A one-dimensional cluster ABC with contact forces

The real line holds one particle A of mass 5, one particle B of mass 1 and one particle C of mass 3. H = Σpᵢ²/2mᵢ + Σgᵢⱼδ(xᵢ − xⱼ) over three pairs (ħ = 1), where g(AB) = −1, g(AC) = −4 and g(BC) = −1. Is ABC stable, and where is the bottom E of its spectrum?

Decimal bounds, including those on the margin of stability, are rounded outwards (lower ones down, upper ones up). Percentages come from the printed bounds.

A pair of reduced mass μ has the cusp exp(−κ|x|), with κ = −μg: κ(AB) = 1 × 5/6 = 5/6, κ(AC) = 4 × 15/8 = 15/2 and κ(BC) = 1 × 3/4 = 3/4. So AB is bound at −½ × 5/6 × 1 = −5/12, AC is bound at −½ × 15/2 × 4 = −15 and BC is bound at −½ × 3/4 × 1 = −3/8.

Hall–Post: the internal kinetic energy is the sum of the pairs' relative ones with weights (mᵢ + mⱼ)/9, and each weight divides that pair's energy. That gives E ≥ −(5/12)/(2/3) − 15/(8/9) − (3/8)/(4/9) = −587/32 ≥ −18.3438.

Barta: E is at least the least Hψ/ψ of any positive ψ. The product ψ of the three cusps cancels every δ, and decays in each gap at the rate a = Σκ of the pairs spanning it. With vᵢ = −∂ᵢ ln ψ/mᵢ, the three orderings up to reflection have
ordering | a | v | Hψ/ψ = −Σ½mv² | probability
ABC | 25/3, 33/4 | −5/3, 1/12, 11/4 | −125/18 − 1/288 − 363/32 = −439/24 | 19/218
ACB | 25/3, 19/12 | −5/3, 9/4, 19/12 | −125/18 − 243/32 − 361/288 = −379/24 | 99/218
BAC | 19/12, 33/4 | −19/12, −4/3, 11/4 | −361/288 − 40/9 − 363/32 = −409/24 | 50/109
The least value, in ABC, proves E ≥ −439/24 ≥ −18.2917. The probabilities go as 1/Πa, and averaging gives E ≤ −43381/2616 ≤ −16.5829.

The v need not be a gradient. Squaring ∂ᵢ + mᵢvᵢ proves E ≥ −max Σ½mv² whenever the separation speeds of two neighbours, before and after their exchange, add up to at least −2g: 2 for AB, 8 for AC and 2 for BC. The optimum rounds to this, with v reversed and negated in mirror images.
ordering | v | Σ½mv²
ABC | −1.59, 0.06, 2.62 | 16.61865
ACB | −1.71, 2.28, 1.72 | 16.58705
BAC | −1.65, −1.3, 2.71 | 16.6024
In BAC, for instance, BA has 0.35 + 1.65 = 2 with ABC and AC has 4.01 + 3.99 = 8 with BCA. Hence E ≥ −16.61865.

For an upper bound, let the rate in a gap depend freely on the two groups that it separates: a = 8.4 for A–BC, 1.7 for B–AC and 8.2 for C–AB.
ordering | probability | v | Σ½mv² | contacts Σga
ABC | 0.0929 | −1.68, 0.2, 41/15 | 18.28 | −8.4 − 8.2 = −16.6
ACB | 0.4481 | −1.68, 67/30, 1.7 | 15.98 | −33.6 − 1.7 = −35.3
BAC | 0.4590 | −1.7, −1.3, 41/15 | 16.88 | −1.7 − 32.8 = −34.5
The unrounded entries give E ≤ −16.5889, and sums of 3, 8 and 24 such functions give −16.5910, −16.5923 and −16.5925 (0.33 s).

Against E ≤ −16.5925, relative gaps are 11% for Hall–Post, 10% for Barta and 0.028% for the unrounded v, whose bound is −16.5972 (5 ms). Uncertified, the optimum's multipliers (and the trial state) give probability 0.463 (0.462) to BAC, 0.441 (0.445) to ACB and 0.096 (0.093) to ABC, while ⟨δ⟩ is 1.53 (1.53) for AB, 7.54 (7.54) for AC and 1.52 (1.50) for BC.

Thresholds are −15 for B + AC, −5/12 for C + AB and −3/8 for A + BC. So ABC is stable, by at least 1.5925 and at most 1.5972, against B + AC.